Particular solutions in a convex pentagon

The vertices are A(0, 0), B(4, 0), C(6, 1), D(4, 2) and E(2, 2), anticlockwise. Enclose the lowest eigenvalues of the continuum −∇² with hard walls.

Bounds are rounded outwards (lower ones down, upper ones up), and the relative error ε is rounded up.

In polar coordinates about a corner, with θ = 0 on the next side and continuous across the polygon, write [ν] = J_ν(1.8r) sin νθ. If ν is a multiple of 180°/angle, this vanishes on both adjacent sides. The sum u of the terms below solves −∇²u = 1.8²u exactly, and is fitted to be small on the walls. Every fit starts from an accurate finite-element estimate of the level.

corner | angle | terms | r, θ at (3, 1) | value there
A | 45° | −1.3[4] | 3.162, 18.4° | −0.4831
B | 153.43° | 0.98[1.173] − 1.18[2.346] − 0.12[3.519] + 0.76[4.693] + 1.17[5.866] | 1.414, 108.4° | 0.8273
C | 53.13° | −1.21[3.388] | 3.000, 26.6° | −0.4365
D | 153.43° | 1.02[1.173] + 0.17[2.346] − 0.21[3.519] + 0.24[4.693] | 1.414, 45.0° | 0.4657
E | 135° | 1.21[4/3] − 0.29[8/3] + 0.08[4] − 0.11[16/3] | 1.414, 90.0° | 0.6258

side | u at its midpoint, corner by corner | proved bound on its size along the side
AB | 0.1223 − 0.2895 + 0.1667 = −0.0005 | 0.019
BC | 0.1353 + 0.0507 − 0.1837 = 0.0023 | 0.0099
CD | 0.3261 − 0.3145 − 0.0218 = −0.0102 | 0.012
DE | −0.2555 + 0.4353 − 0.1724 = 0.0074 | 0.0097
EA | −0.218 + 0.310 − 0.106 = −0.014 | 0.021

On the disc of radius 1 about (3, 1), the angular mean of u is 0.999 J₀(1.8r), whose square integrates to 0.999²π×1²(J₀² + J₁²), with J₀ = 0.340 and J₁ = 0.582 at the rim. So ‖u‖ ≥ 1.19. Then ε = (wall maximum)√area/‖u‖ ≤ 0.021√8/1.19 ≤ 0.050, and Moler–Payne puts a level between 1.8²/(1 ± ε), in [3.08, 3.42]. It is λ₁, since finite elements prove λ₂ ≥ 5.41. Longer sums, with the wavenumber refitted, give:

terms | relative error ε | lower | upper | time
16 | 0.036 | 3.14 | 3.38 | 0.1 s
24 | 0.0060 | 3.244 | 3.284 | 0.2 s
32 | 0.00036 | 3.2632 | 3.2657 | 0.2 s
40 | 1.2×10⁻⁵ | 3.264393 | 3.264472 | 0.3 s
48 | 3.6×10⁻⁷ | 3.2644314 | 3.2644338 | 0.3 s

With one corner left out and all 32 terms placed at the others, ε is 0.034 without B (ν = 1.173), 0.034 without D (ν = 1.173), 0.029 without E (ν = 4/3), 0.00039 without A (ν = 4) and 0.00023 without C (ν = 3.388).

Higher levels are enclosed in the same way, and numbered by finite-element bounds on their neighbours.

level | the one before ≤ | the next ≥ | ε, 48 terms | enclosure
2 | 3.27 | 8.36 | 4.0×10⁻⁷ | 5.4607502 to 5.4607547
3 | 5.47 | 10.7 | 2.1×10⁻⁶ | 8.483678 to 8.483715
4 | 8.49 | 11.6 | 4.2×10⁻⁵ | 10.90654 to 10.90746